Weighted clusters for the spin-1/2 Heisenberg model on a bond-depleted simple cubic lattice, J = (0.5, 0.8, 1)

Spins 1/2 sit on an infinite simple cubic lattice with 2/9 of its bonds removed. Its 3D cell has three sites (A1, A2, B), and B(1,−1,0) is B shifted by (1,−1,0) cells. Each cell's seven bonds form three symmetry classes:
class 1, J₁ = 0.5: A1–B, A1–B(1,−1,0), A2–B, A2–B(1,−1,0) (making one-dimensional strands)
class 2, J₂ = 0.8: A1–A2(1,0,−1), A1–A2(0,1,−1) (making chains)
class 3, J₃ = 1: A1–A2(0,0,−1) (making dimers)
H = Σ J Sᵢ·Sⱼ counts each bond once, with ħ = 1. Bound the ground-state energy per site, e.

Bounds are rounded outwards (lower ones down, upper ones up). Unless stated otherwise, gaps and percentages come from the printed numbers.

Let c₁, c₂, c₃ be the means of ⟨S·S⟩ over each class. Then e = (2/3)c₁ + (8/15)c₂ + (1/3)c₃. Adding angular momenta shows 2c₁ + c₂ + c₃ ≥ −3/2 on a four-arm star (A1, B, A2(0,0,−1), A2(1,0,−1), B(1,−1,0)) and 2c₁ + 2c₂ + c₃ ≥ −7/4 on a five-arm star (A1, B, A2(0,0,−1), A2(1,0,−1), A2(0,1,−1), B(1,−1,0)). Multiplying by 2/15 and 0.2 and summing gives e ≥ −0.5500.

Any state bounds e from above. These repeat a unit along the given cell vectors, perhaps with commuting or disjoint gates on top, so that interval arithmetic can evaluate them on the infinite lattice.
optimized unit | repeated by | e ≤
six unentangled spins | (1,0,0) (0,1,0) (0,0,2) | −0.3833
six spins with 14 commuting gates exp(−iθSᶻSᶻ), one a bond, in local axes | (1,0,0) (0,1,0) (0,0,2) | −0.4747
two 12-site clusters | (2,0,0) (1,−2,0) (0,0,2) | −0.4449
two 12-site clusters joined by four 4-site and two 3-site gates | (2,0,0) (1,−2,0) (0,0,2) | −0.4692

For Anderson's cluster bound, spread one cell's total couplings, 2 for c₁, 1.6 for c₂ and 1 for c₃, over the matching terms in a cluster, to make an operator W. Averaged over its symmetry copies, ⟨W⟩ = 3e in the ground state, so e ≥ λ/3 for its lowest eigenvalue λ. The weights can be tuned, and other terms added with weights that cancel over equivalent places, since neither changes that average. These are six of 50 clusters tried with tuned weights, each the best trade-off of bound and simplicity in its size range, except V, picked as a weaker contrast:
I, A1 with its five neighbours: A1, A2(0,0,−1), A2(1,0,−1), A2(0,1,−1), B, B(1,−1,0)
II, A1 with its five neighbours and two further sites: A1, A2(0,0,−1), B, B(1,−1,0), A2, A2(1,0,−1), A2(0,1,−1), A1(0,0,1)
III, a class-1 square with six of its ten neighbours: A1, B, A2, B(1,−1,0), A1(0,0,1), A2(0,0,−1), A1(−1,0,1), A1(0,−1,1), A2(1,0,−1), A2(0,1,−1)
IV, a class-1 square with eight of its ten neighbours: A1, B, A2, B(1,−1,0), A1(−1,0,1), A2(0,1,−1), A1(−1,1,0), A2(−1,1,0), A1(0,0,1), A2(0,0,−1), A1(0,−1,1), A2(1,0,−1)
V, B with its four neighbours and eight further sites: B, A1, A2, A1(−1,1,0), A2(−1,1,0), A1(−1,0,1), A2(0,1,−1), B(1,−1,0), B(−1,1,0), A1(0,0,1), A2(0,0,−1), A1(−1,1,1), A2(−1,1,−1)
VI, a class-1 square with its ten neighbours and two further sites: A1, B, A2, B(1,−1,0), A1(0,0,1), A2(0,0,−1), A1(1,−1,0), A1(−1,1,0), A2(1,−1,0), A2(−1,1,0), B(−1,1,0), B(2,−2,0), A1(−1,0,1), A1(0,−1,1), A2(1,0,−1), A2(0,1,−1)

The table has certified lower bounds on e, with the number of free weights in brackets. The gap is from a row's best bound to the best trial state's energy, relative to that energy's magnitude, 0.4747.
cluster | sites | bonds by class | equal weights | tuned weights | added pair terms | added four-site terms | gap | seconds
I | 6 | 2+2+1 | −0.5388 | none free | none free | none free | 14% | <0.1
II | 8 | 4+2+2 | −0.5694 | −0.5376 (2) | −0.5347 (4) | −0.5347 (14) | 13% | 0.2
III | 10 | 4+4+2 | −0.5319 | none free | none free | none free | 12% | <0.1
IV | 12 | 6+6+2 | −0.5689 | −0.5306 (4) | −0.5257 (14) | not run | 11% | 0.7
V | 13 | 8+4+4 | −0.5606 | −0.5599 (1) | −0.5562 (3) | not run | 17% | 0.8
VI | 16 | 12+8+2 | −0.5953 | −0.5289 (3) | −0.5187 (9) | not run | 9.3% | 23
On VI, tuned weights close 55% of the gap from −0.5953 and added pair terms 8.5%. The 12 sites of IV beat the 13 of V by 0.0305.

Number the sites of IV from 1 to 12. Each row's terms share its weight evenly.
for | terms | equal weight | mean in a ground state of that W | tuned weight
c₁ | 1–2, 2–3 | 2/3 | −0.254 | 1
c₁ | 1–4, 3–4 | 2/3 | −0.315 | 0.9
c₁ | 2–7, 2–8 | 2/3 | −0.374 | 0.1
c₂ | 1–6, 3–5 | 8/15 | −0.252 | 0.8
c₂ | 1–12, 3–11 | 8/15 | −0.290 | 0.8
c₂ | 5–8, 6–7 | 8/15 | −0.544 | 0
c₃ | 1–10, 3–9 | 1 | −0.498 | 1
Equal weights let c₂ be −0.544 on 5–8 but −0.252 on the equivalent 1–6. Tuning gives these two terms the weights 0 and 0.40, and both means become −0.332 in a mixture of the tuned W's lowest states. For total Sᶻ = 0, 1, 2, 3, 4, W's lowest levels are −1.5921, −1.5921, −1.5921, −1.5715, −1.5402, and no other sector goes below the least of them. With these rounded weights, interval Cholesky factorization proves W ≥ −1.5921, so e ≥ −0.5307. The table's −0.5306 comes from a separate certificate, with the weights tuned to seven decimals.

That optimum still tells apart operators that the lattice makes equivalent. Added terms equalize the sets (a), (b) and (c) in turn, each the best of up to four tried, using four of the ten further free weights.
set | added terms | mean just before its turn | weight
(a) | S·S on 1–5, 3–6 | −0.179 | 0.006
(a) | S·S on 1–11, 3–12 | −0.179 | 0.169
(a) | S·S on 5–7, 6–8 | −0.293 | −0.175
(b) | S·S on 2–5, 2–6 | 0.224 | −0.436
(b) | S·S on 4–11, 4–12 | 0.238 | 0.436
(c) | S·S on 5–6 | 0.211 | −0.068
(c) | S·S on 11–12 | 0.227 | 0.068
The seven earlier weights are now 1.006, 0.796, 0.198, 0.802, 0.808, −0.01, 1. With this rounding, W ≥ −1.5794, so e ≥ −0.5265, a gain of 0.0042. With unrounded weights, the three steps bring 50%, 44% and 6% of the gain. The table's −0.5257 comes from a separate certificate, with all 14 free weights tuned to seven decimals.

The best lower bound is the table's entry for VI with added pair terms, whose certificate isn't printed. So −0.5187 ≤ e ≤ −0.4747, which is 0.0914 to 0.1354 below the unentangled state's −0.3833. Quantum Monte Carlo on 1152 sites at temperature 1/40 gives an uncertified −0.4857 ± 0.0001, 75% of the way from the lower bound to the upper.
uncertified mean | optimum of cluster VI | best trial state | difference × coefficient in e
c₁ | −0.3202 | −0.2945 | 0.0171
c₂ | −0.3274 | −0.3013 | 0.0139
c₃ | −0.3914 | −0.3533 | 0.0127
The last column adds up to 0.0437, which differs from cluster VI's gap of 0.0440 owing to rounding.

Retuning cluster IV, without added terms, at other values of J₂ gives these bounds, beside its uncertified means:
J₂ | e ≥ | c₁ | c₂ | c₃
0.2 | −0.4224 | −0.35 | −0.18 | −0.49
0.4 | −0.4517 | −0.35 | −0.25 | −0.46
0.6 | −0.4885 | −0.34 | −0.30 | −0.42
1 | −0.5767 | −0.32 | −0.36 | −0.37
1.2 | −0.6258 | −0.31 | −0.38 | −0.34
1.6 | −0.7307 | −0.29 | −0.41 | −0.31
Used as a trial state at another J₂, the original ground state has energy e + ((2/3)c₂)(J₂ − 0.8), which can't be below that row's bound. Since e ≤ −0.4747, J₂ = 1.6 gives c₂ ≥ (−0.7307 + 0.4747)/(8/15) ≥ −0.480 and J₂ = 0.2 gives c₂ ≤ (−0.4224 + 0.4747)/(−0.4) ≤ −0.130.